Two proposed lower bounds for 8 electrons (7 up, 1 down) in a 3D trap

In the 3D continuum and in oscillator units, 8 electrons (7 up, 1 down) have H = Σ (pᵢ² + rᵢ²)/2 + Σ 6/rᵢⱼ, with 28 pairs. E is the lowest energy.
Test these claims.
(a) Add a neutralizing ball of radius 3.9. The field's energy is positive, so Σ 1/rᵢⱼ ≥ 0.9·8²/3.9 − Σ rᵢⱼ²/(2·3.9³), and E ≥ 3/2 + (39/2)·√(1 − 48/3.9³) + 345.6/3.9.
(b) Use 1/r ≥ 3/(2·3.9) − r²/(2·3.9³) and Σ rᵢⱼ² ≤ 8Σ rᵢ², then fill the softened oscillator: E ≥ 21·√(1 − 48/3.9³) + 252/3.9.

Final and intermediate bounds are rounded outwards (lower ones down, upper ones up), with their coefficients rounded in the safe direction. Gaps come from the printed bounds.

1. A determinant. Fill the unit oscillator's orbitals, labelled by Cartesian quanta: (0,0,0) (1,0,0) (0,1,0) (0,0,1) (1,1,0) (1,0,1) (0,1,1) for spin up; (0,0,0) for spin down. The pair distribution follows from the form factors ⟨a|e^(ik·r)|b⟩, quoted without e^(−x/2), where x = k²/2. Each mode contributes the Laguerre polynomial Lₙ(y) on the diagonal, and the squared modulus (m!/n!)y^(n−m)[Lₘ^(n−m)(y)]² between m < n quanta, with y half the square of that component of k.
Averaged over directions, the square of the diagonal form factors' sum is 64 − 48x + 12.2x² − 1.2x³ + x⁴/21.
Exchange removes the sum of all squared moduli, 7 + 2.2x² − 2x³/35 + x⁴/21 (spin up) and 1 (spin down).
Halving the rest, Σ⟨e^(ik·rᵢⱼ)⟩ = (28 − 24x + 5x² − 4x³/7)e^(−x). By Fourier transformation, xʲe^(−x) adds to ⟨rˢ⟩ the Gaussian's value times (−s/2)(1 − s/2)…(j − 1 − s/2).
In Σ⟨1/rᵢⱼ⟩ the powers of x count as 1, 1/2, 3/4, 15/8 times √(2/π), which gives (28 − 12 + 15/4 − 15/14)·√(2/π) ≤ 14.904.
No particle can lose a quantum, so the centre of mass is in its ground state, and the relative motion has the oscillator energy 9 + 21/2 = 39/2, half of it kinetic.

2. The upper bound. Stretching only the relative coordinates by t gives ⟨H⟩ ≤ 3/2 + 39/(4t²) + 39t²/4 + 89.424/t. At t = 1.73, E ≤ 85.63.

3. A bound that holds. 1/r is convex in r², so 1/r ≥ 3/(2d) − r²/(2d³) for any d > 0, which leaves a solvable oscillator. The sum of rᵢⱼ² is the particle number times the sum of squared distances from the centre of mass, so only the relative modes soften, to a frequency Ω. Here Ω² = 1 − 48/d³ and the constant is 252/d. Filling shells, the relative modes give at least (39/2)Ω. At and near the optimized d:
d = 3.83: Ω = √(1 − 48/3.83³) ≥ 0.3816 and E ≥ 3/2 + (39/2)·0.3816 + 252/3.83 ≥ 74.73
d = 4.8: Ω = √(1 − 48/4.8³) ≥ 0.7523 and E ≥ 3/2 + (39/2)·0.7523 + 252/4.8 ≥ 68.66

4. The claims.
(a) comes to 98.63 (rounded down), and is false: the trial state lies at least 13 below it. The field's energy includes each electron's own, which has to be made finite by smearing and then subtracted. With balls, that takes off at least 0.9·8^(4/3)/3.9.
(b) comes to 73.78 (rounded down), and is sound. It softens the centre of mass too, which step 3 avoids.

Result: 74.73 ≤ E ≤ 85.63. Relative to the trial energy's rise above the free level, 85.63 − 21 = 64.63, the gaps are 16.9% (tangent) and 18.3% (claim (b)).